Stacking of close-packed layers, with J₁, J₂, J₄, K and L

An infinite stack of close-packed layers has each layer in position A, B or C, unlike the one below. Let σᵢ = +1 if the step to layer i is A→B, B→C or C→A, and −1 otherwise. The energy is the sum over i of w = −J₁σᵢ₋₁σᵢ − J₂σᵢ₋₂σᵢ − J₄σᵢ₋₄σᵢ − Kσᵢ₋₃σᵢ₋₂σᵢ₋₁σᵢ − Lσᵢ₋₄σᵢ₋₃σᵢ₋₁σᵢ. Bound the least energy per layer, E₀, over all sequences, for (J₁, J₂, J₄, K, L) = (−1, −2, 2, −2, 1), (2, −1, −1, −2, −1) and (2, −3, −3, −1, 1).

Call a layer h if its two neighbours have the same position, and c otherwise. Then σ changes sign exactly at the h layers, so the letters fix every term. A sequence is a walk v → v′ on 8 states, the last three symbols, and w(x) is the cost of appending x. For any function u, u(v′) − u(v) telescopes, so E₀ ≥ min [w + u(v′) − u(v)] over all steps. Any cycle's mean cost is an upper bound, and the best u reaches the minimum mean cycle.

For (−1, −2, 2, −2, 1), no step is cheaper than appending h to hcc, so E₀ ≥ −1 − 2 − 2 − 2 − 1 = −8.

v | w(c) | w(h)
ccc | 2 | −2
cch | 2 | −2
chc | 2 | −2
chh | −6 | 6
hcc | 8 | −8
hch | 0 | 0
hhc | 0 | 0
hhh | 0 | 0

Write the state as abd, with c = +1 and h = −1. A linear program finds the best polynomial u of each degree.
Karp's algorithm finds the cycle (cchh) = 12R, which gives E₀ ≤ −4. Gaps are relative to the full range of the energy per layer, from the minimum to the maximum mean cycle, 13/2.
Degree 1, 3 coefficients: u = a/2 gives E₀ ≥ −7, a gap of 46%.
Degree 2, 6 coefficients: u = (a − b + 3ab)/2 gives E₀ ≥ −4. Then no excess Δ = w + u(v′) − u(v) + 4 is negative:

v | u | Δ(c) | Δ(h)
ccc | 3/2 | 6 | 2
cch | 3/2 | 4 | 0
chc | −1/2 | 4 | 0
chh | −1/2 | 0 | 12
hcc | −5/2 | 16 | 0
hch | −5/2 | 6 | 6
hhc | 3/2 | 0 | 0
hhh | 3/2 | 4 | 4

Δ vanishes along chh → hhc → hcc → cch → chh, which repeats (cchh), the polytype 12R with layers ABCACABCBCAB, so E₀ = K − J₄ = −4. No other cycle ties. A cheapest fault, …(cchh) chh (cchh)…, pays 6 on hch → chh. Now vary L alone. As E₀ is concave, certificates at the crossings and limits (not shown) prove the whole table.

a ground state | E₀ | range
(ch) = 4H | L − 2 | L ≤ −2
(cchh) = 12R | −4 | −2 ≤ L ≤ 3
(chh) = 9R | −1 − L | L ≥ 3

For (2, −1, −1, −2, −1), no step is cheaper than appending c to hhh, so E₀ ≥ −2 − 1 − 1 − 2 − 1 = −7.

v | w(c) | w(h)
ccc | 3 | −3
cch | −1 | 1
chc | −3 | 3
chh | −3 | 3
hcc | −1 | 1
hch | −1 | 1
hhc | −3 | 3
hhh | −7 | 7

Karp's algorithm finds the cycle (ccch) = 8H, which gives E₀ ≤ −2. Gaps are relative to the full range, 9.
Degree 1, 3 coefficients: u = d gives E₀ ≥ −5, a gap of 33%.
Degree 2, 6 coefficients: u = (2a + 4b + 4d − ab − 3ad − 3bd)/4 gives E₀ ≥ −2. Then no excess Δ = w + u(v′) − u(v) + 2 is negative:

v | u | Δ(c) | Δ(h)
ccc | 3/4 | 5 | 0
cch | 7/4 | 0 | 0
chc | 3/4 | 0 | 4
chh | −5/4 | 1 | 2
hcc | 7/4 | 0 | 3
hch | −1/4 | 2 | 2
hhc | 3/4 | 0 | 4
hhh | −17/4 | 0 | 9

Δ vanishes along cch → chc → hcc → ccc → cch, which repeats (ccch), the polytype 8H with layers ABCABACB, so E₀ = (2J₄ − J₁)/2 = −2. No other cycle ties. A cheapest fault, …(ccch) hccch (ccch)…, pays 1 on chh → hhc. Now vary J₂ alone.

a ground state | E₀ | range
(ch) = 4H | 2 + J₂ | J₂ ≤ −4
(ccch) = 8H | −2 | −4 ≤ J₂ ≤ 0
(ccchhh) = 12H | (−6 − J₂)/3 | 0 ≤ J₂ ≤ 6
(c) = 3C | 2 − J₂ | J₂ ≥ 6

For (2, −3, −3, −1, 1), no step is cheaper than appending c to cch, so E₀ ≥ −2 − 3 − 3 + 1 − 1 = −8.

v | w(c) | w(h)
ccc | 4 | −4
cch | −8 | 8
chc | −4 | 4
chh | −4 | 4
hcc | 0 | 0
hch | 0 | 0
hhc | 4 | −4
hhh | −8 | 8

Karp's algorithm finds the cycle (cch) = 6H, which gives E₀ ≤ −4. Gaps are relative to the full range, 12.
Degree 1, 3 coefficients: u = d gives E₀ ≥ −6, a gap of 17%.
Degree 2, 6 coefficients: u = d − a − ab − bd gives E₀ ≥ −4. Then no excess Δ = w + u(v′) − u(v) + 4 is negative:

v | u | Δ(c) | Δ(h)
ccc | −2 | 8 | 0
cch | −2 | 0 | 12
chc | 2 | 0 | 8
chh | −2 | 4 | 8
hcc | 2 | 0 | 0
hch | 2 | 4 | 0
hhc | 2 | 8 | 0
hhh | −2 | 0 | 12

Δ vanishes along cch → chc → hcc → cch, which repeats (cch), the polytype 6H with layers ABCACB, so E₀ = (J₂ + J₄ + K − J₁ − 3L)/3 = −4. Other cycles, such as (ccch) = 8H, have no excess either. In all, 5 steps on 4 states lie on such cycles. The largest eigenvalue of their adjacency matrix is the root 1.2207 of x⁴ − x − 1, whose logarithm, 0.199, is the residual entropy per layer. Now vary K alone.

a ground state | E₀ | range
(cchh) = 12R | 3 + K | K ≤ −10
(cch) = 6H | (K − 11)/3 | −10 ≤ K ≤ −1
(ccch) = 8H | −4 | −1 ≤ K ≤ 5
(ch) = 4H | 1 − K | K ≥ 5